An exotic atom with one τ⁻, one p̄, two K⁻ and one μ⁻ around a charge 6

One τ⁻, one p̄, two K⁻ and one μ⁻, with masses rounded to 17, 9, 14/3 and 1, move in the continuum around a fixed point charge, with Coulomb forces alone: H = Σ (pᵢ²/(2mᵢ) − 6/rᵢ) + Σ 1/rᵢⱼ. The K⁻ are bosons. Bound the lowest energy E.

Final and intermediate bounds are rounded outwards (lower ones down, upper ones up). Gaps come from the printed bounds.

1. No repulsion. The 1s orbitals have exponents 102, 54, 28 and 6 and energies −306, −162, −84 and −18, so E ≥ −306 − 162 − 2·84 − 18 = −654.

2. Pair projections. By Cauchy–Schwarz, 1/rᵢⱼ is at least 1/⟨rᵢⱼ⟩ times the projector on both being in 1s. For 1s exponents a and b, ⟨r⟩ = 3/(2a) + 3/(2b) − (3a² + 7ab + 3b²)/(2(a + b)³). With lengths in units of 1/6:
τ⁻p̄: ⟨r⟩ = 3/34 + 3/18 − (3·17² + 7·17·9 + 3·9²)/(2·26³) ≤ 0.1929, and 6/0.1929 ≥ 31.10
τ⁻K⁻: ⟨r⟩ = 3/34 + 3/(28/3) − (3·17² + 7·17·(14/3) + 3·(14/3)²)/(2·(65/3)³) ≤ 0.3366, and 6/0.3366 ≥ 17.82
τ⁻μ⁻: ⟨r⟩ = 3/34 + 3/2 − (3·17² + 7·17 + 3·1²)/(2·18³) ≤ 1.504, and 6/1.504 ≥ 3.98
p̄K⁻: ⟨r⟩ = 3/18 + 3/(28/3) − (3·9² + 7·9·(14/3) + 3·(14/3)²)/(2·(41/3)³) ≤ 0.3702, and 6/0.3702 ≥ 16.20
p̄μ⁻: ⟨r⟩ = 3/18 + 3/2 − (3·9² + 7·9 + 3·1²)/(2·10³) ≤ 1.513, and 6/1.513 ≥ 3.96
K⁻K⁻: ⟨r⟩ = 35/(16·(14/3)) ≤ 0.4688, and 6/0.4688 ≥ 12.79
K⁻μ⁻: ⟨r⟩ = 3/(28/3) + 3/2 − (3·(14/3)² + 7·(14/3) + 3·1²)/(2·(17/3)³) ≤ 1.544, and 6/1.544 ≥ 3.88
Leaving 1s costs at least 229.5 for τ⁻, 121.5 for p̄, 63 for K⁻ and 13.5 for μ⁻. The projectors commute, so it's enough to list the extra energy by how many of each species stay in 1s:
(1, 1, 2, 1): 31.10 + 2·17.82 + 3.98 + 2·16.20 + 3.96 + 12.79 + 2·3.88 = 127.63
(1, 1, 2, 0): 13.5 + 31.10 + 2·17.82 + 2·16.20 + 12.79 = 125.43
(1, 1, 1, 1): 63 + 31.10 + 17.82 + 3.98 + 16.20 + 3.96 + 3.88 = 139.94
(1, 1, 1, 0): 63 + 13.5 + 31.10 + 17.82 + 16.20 = 141.62
(1, 1, 0, 1): 2·63 + 31.10 + 3.98 + 3.96 = 165.04
(1, 0, 2, 1): 121.5 + 2·17.82 + 3.98 + 12.79 + 2·3.88 = 181.67
(0, 1, 2, 1): 229.5 + 2·16.20 + 3.96 + 12.79 + 2·3.88 = 286.41
In all other cases the excitations alone cost more than the first row. The least is at (1, 1, 2, 0), so E ≥ −654 + 125.43 ≥ −528.6.

3. A trial state. The orbital e^(−ar) has ⟨p²⟩ = a² and ⟨1/r⟩ = a, and repels e^(−br) by ab(a² + 3ab + b²)/(a + b)³. Use e^(−100r) for τ⁻, e^(−47r) for p̄, e^(−20r) for K⁻ and e^(−2r) for μ⁻.
τ⁻: 100²/34 − 6·100 ≤ −305.8
p̄: 47²/18 − 6·47 ≤ −159.2
K⁻: 20²/(28/3) − 6·20 ≤ −77.1
μ⁻: 2²/2 − 6·2 = −10
τ⁻p̄: ⟨1/r⟩ = 100·47·(100² + 3·100·47 + 47²)/147³ ≤ 38.93
τ⁻K⁻: ⟨1/r⟩ = 100·20·(100² + 3·100·20 + 20²)/120³ ≤ 18.99
τ⁻μ⁻: ⟨1/r⟩ = 100·2·(100² + 3·100·2 + 2²)/102³ ≤ 2.00
p̄K⁻: ⟨1/r⟩ = 47·20·(47² + 3·47·20 + 20²)/67³ ≤ 16.97
p̄μ⁻: ⟨1/r⟩ = 47·2·(47² + 3·47·2 + 2²)/49³ ≤ 2.00
K⁻K⁻: ⟨1/r⟩ = 5·20/8 = 12.5
K⁻μ⁻: ⟨1/r⟩ = 20·2·(20² + 3·20·2 + 2²)/22³ ≤ 1.97
E ≤ −305.8 − 159.2 − 2·77.1 − 10 + 38.93 + 2·18.99 + 2.00 + 2·16.97 + 2.00 + 12.5 + 2·1.97 ≤ −497.9.

Result: −528.6 ≤ E ≤ −497.9. The gap is 19.7% of the trial energy's rise above step 1, 156.1. The trial orbitals correspond to charges of about 5.88 for τ⁻, 5.22 for p̄, 4.29 for K⁻ and 2.00 for μ⁻. Step 2 is limited by the escape of one μ⁻ from 1s, which saves 2.2 against (1, 1, 2, 1).

Second case. One τ⁻, one p̄, two K⁻ and one μ⁻, with masses rounded to 17, 9, 14/3 and 1, move in the continuum around a fixed point charge, with Coulomb forces alone: H = Σ (pᵢ²/(2mᵢ) − 8/rᵢ) + Σ 1/rᵢⱼ.

1. No repulsion. The 1s orbitals have exponents 136, 72, 112/3 and 8 and energies −544, −288, −448/3 and −32, so E ≥ −544 − 288 − 2·(448/3) − 32 = −3488/3 ≥ −1162.7.

2. Pair projections. With lengths in units of 1/8:
τ⁻p̄: ⟨r⟩ = 3/34 + 3/18 − (3·17² + 7·17·9 + 3·9²)/(2·26³) ≤ 0.1929, and 8/0.1929 ≥ 41.47
τ⁻K⁻: ⟨r⟩ = 3/34 + 3/(28/3) − (3·17² + 7·17·(14/3) + 3·(14/3)²)/(2·(65/3)³) ≤ 0.3366, and 8/0.3366 ≥ 23.76
τ⁻μ⁻: ⟨r⟩ = 3/34 + 3/2 − (3·17² + 7·17 + 3·1²)/(2·18³) ≤ 1.504, and 8/1.504 ≥ 5.31
p̄K⁻: ⟨r⟩ = 3/18 + 3/(28/3) − (3·9² + 7·9·(14/3) + 3·(14/3)²)/(2·(41/3)³) ≤ 0.3702, and 8/0.3702 ≥ 21.60
p̄μ⁻: ⟨r⟩ = 3/18 + 3/2 − (3·9² + 7·9 + 3·1²)/(2·10³) ≤ 1.513, and 8/1.513 ≥ 5.28
K⁻K⁻: ⟨r⟩ = 35/(16·(14/3)) ≤ 0.4688, and 8/0.4688 ≥ 17.06
K⁻μ⁻: ⟨r⟩ = 3/(28/3) + 3/2 − (3·(14/3)² + 7·(14/3) + 3·1²)/(2·(17/3)³) ≤ 1.544, and 8/1.544 ≥ 5.18
Leaving 1s costs at least 408 for τ⁻, 216 for p̄, 112 for K⁻ and 24 for μ⁻.
(1, 1, 2, 1): 41.47 + 2·23.76 + 5.31 + 2·21.60 + 5.28 + 17.06 + 2·5.18 = 170.2
(1, 1, 2, 0): 24 + 41.47 + 2·23.76 + 2·21.60 + 17.06 = 173.25
(1, 1, 1, 1): 112 + 41.47 + 23.76 + 5.31 + 21.60 + 5.28 + 5.18 = 214.6
(1, 1, 1, 0): 112 + 24 + 41.47 + 23.76 + 21.60 = 222.83
(1, 0, 2, 1): 216 + 2·23.76 + 5.31 + 17.06 + 2·5.18 = 296.25
(0, 1, 2, 1): 408 + 2·21.60 + 5.28 + 17.06 + 2·5.18 = 483.9
In all other cases the excitations alone cost more than the first row. The least is at (1, 1, 2, 1), so E ≥ −3488/3 + 170.2 = −14887/15 ≥ −992.5.

3. A trial state. Use e^(−134r) for τ⁻, e^(−65r) for p̄, e^(−30r) for K⁻ and e^(−4r) for μ⁻.
τ⁻: 134²/34 − 8·134 ≤ −543.8
p̄: 65²/18 − 8·65 ≤ −285.2
K⁻: 30²/(28/3) − 8·30 ≤ −143.5
μ⁻: 4²/2 − 8·4 = −24
τ⁻p̄: ⟨1/r⟩ = 134·65·(134² + 3·134·65 + 65²)/199³ ≤ 53.40
τ⁻K⁻: ⟨1/r⟩ = 134·30·(134² + 3·134·30 + 30²)/164³ ≤ 28.18
τ⁻μ⁻: ⟨1/r⟩ = 134·4·(134² + 3·134·4 + 4²)/138³ ≤ 4.00
p̄K⁻: ⟨1/r⟩ = 65·30·(65² + 3·65·30 + 30²)/95³ ≤ 24.97
p̄μ⁻: ⟨1/r⟩ = 65·4·(65² + 3·65·4 + 4²)/69³ ≤ 3.98
K⁻K⁻: ⟨1/r⟩ = 5·30/8 = 18.75
K⁻μ⁻: ⟨1/r⟩ = 30·4·(30² + 3·30·4 + 4²)/34³ ≤ 3.90
E ≤ −543.8 − 285.2 − 2·143.5 − 24 + 53.40 + 2·28.18 + 4.00 + 2·24.97 + 3.98 + 18.75 + 2·3.90 ≤ −945.7.

Result: −992.5 ≤ E ≤ −945.7. The gap is 21.6% of the trial energy's rise above step 1, 217. The trial orbitals correspond to charges of about 7.88 for τ⁻, 7.22 for p̄, 6.43 for K⁻ and 4.00 for μ⁻.

Third case. One τ⁻, one p̄, two K⁻ and one μ⁻, with masses rounded to 17, 9, 14/3 and 1, move in the continuum around a fixed point charge, with Coulomb forces alone: H = Σ (pᵢ²/(2mᵢ) − 10/rᵢ) + Σ 1/rᵢⱼ.

1. No repulsion. The 1s orbitals have exponents 170, 90, 140/3 and 10 and energies −850, −450, −700/3 and −50, so E ≥ −850 − 450 − 2·(700/3) − 50 = −5450/3 ≥ −1816.7.

2. Pair projections. With lengths in units of 1/10:
τ⁻p̄: ⟨r⟩ = 3/34 + 3/18 − (3·17² + 7·17·9 + 3·9²)/(2·26³) ≤ 0.1929, and 10/0.1929 ≥ 51.84
τ⁻K⁻: ⟨r⟩ = 3/34 + 3/(28/3) − (3·17² + 7·17·(14/3) + 3·(14/3)²)/(2·(65/3)³) ≤ 0.3366, and 10/0.3366 ≥ 29.70
τ⁻μ⁻: ⟨r⟩ = 3/34 + 3/2 − (3·17² + 7·17 + 3·1²)/(2·18³) ≤ 1.504, and 10/1.504 ≥ 6.64
p̄K⁻: ⟨r⟩ = 3/18 + 3/(28/3) − (3·9² + 7·9·(14/3) + 3·(14/3)²)/(2·(41/3)³) ≤ 0.3702, and 10/0.3702 ≥ 27.01
p̄μ⁻: ⟨r⟩ = 3/18 + 3/2 − (3·9² + 7·9 + 3·1²)/(2·10³) ≤ 1.513, and 10/1.513 ≥ 6.60
K⁻K⁻: ⟨r⟩ = 35/(16·(14/3)) ≤ 0.4688, and 10/0.4688 ≥ 21.33
K⁻μ⁻: ⟨r⟩ = 3/(28/3) + 3/2 − (3·(14/3)² + 7·(14/3) + 3·1²)/(2·(17/3)³) ≤ 1.544, and 10/1.544 ≥ 6.47
Leaving 1s costs at least 637.5 for τ⁻, 337.5 for p̄, 175 for K⁻ and 37.5 for μ⁻.
(1, 1, 2, 1): 51.84 + 2·29.70 + 6.64 + 2·27.01 + 6.60 + 21.33 + 2·6.47 = 212.77
(1, 1, 2, 0): 37.5 + 51.84 + 2·29.70 + 2·27.01 + 21.33 = 224.09
(1, 1, 1, 1): 175 + 51.84 + 29.70 + 6.64 + 27.01 + 6.60 + 6.47 = 303.26
(1, 1, 1, 0): 175 + 37.5 + 51.84 + 29.70 + 27.01 = 321.05
(1, 0, 2, 1): 337.5 + 2·29.70 + 6.64 + 21.33 + 2·6.47 = 437.81
(0, 1, 2, 1): 637.5 + 2·27.01 + 6.60 + 21.33 + 2·6.47 = 732.39
In all other cases the excitations alone cost more than the first row. The least is at (1, 1, 2, 1), so E ≥ −5450/3 + 212.77 ≥ −1603.9.

3. A trial state. Use e^(−167r) for τ⁻, e^(−83r) for p̄, e^(−38r) for K⁻ and e^(−6r) for μ⁻.
τ⁻: 167²/34 − 10·167 ≤ −849.7
p̄: 83²/18 − 10·83 ≤ −447.2
K⁻: 38²/(28/3) − 10·38 ≤ −225.2
μ⁻: 6²/2 − 10·6 = −42
τ⁻p̄: ⟨1/r⟩ = 167·83·(167² + 3·167·83 + 83²)/250³ ≤ 67.75
τ⁻K⁻: ⟨1/r⟩ = 167·38·(167² + 3·167·38 + 38²)/205³ ≤ 35.64
τ⁻μ⁻: ⟨1/r⟩ = 167·6·(167² + 3·167·6 + 6²)/173³ ≤ 5.99
p̄K⁻: ⟨1/r⟩ = 83·38·(83² + 3·83·38 + 38²)/121³ ≤ 31.69
p̄μ⁻: ⟨1/r⟩ = 83·6·(83² + 3·83·6 + 6²)/89³ ≤ 5.95
K⁻K⁻: ⟨1/r⟩ = 5·38/8 = 23.75
K⁻μ⁻: ⟨1/r⟩ = 38·6·(38² + 3·38·6 + 6²)/44³ ≤ 5.80
E ≤ −849.7 − 447.2 − 2·225.2 − 42 + 67.75 + 2·35.64 + 5.99 + 2·31.69 + 5.95 + 23.75 + 2·5.80 = −1539.6.

Result: −1603.9 ≤ E ≤ −1539.6. The gap is 23.2% of the trial energy's rise above step 1, 277.1. The trial orbitals correspond to charges of about 9.82 for τ⁻, 9.22 for p̄, 8.14 for K⁻ and 6.00 for μ⁻.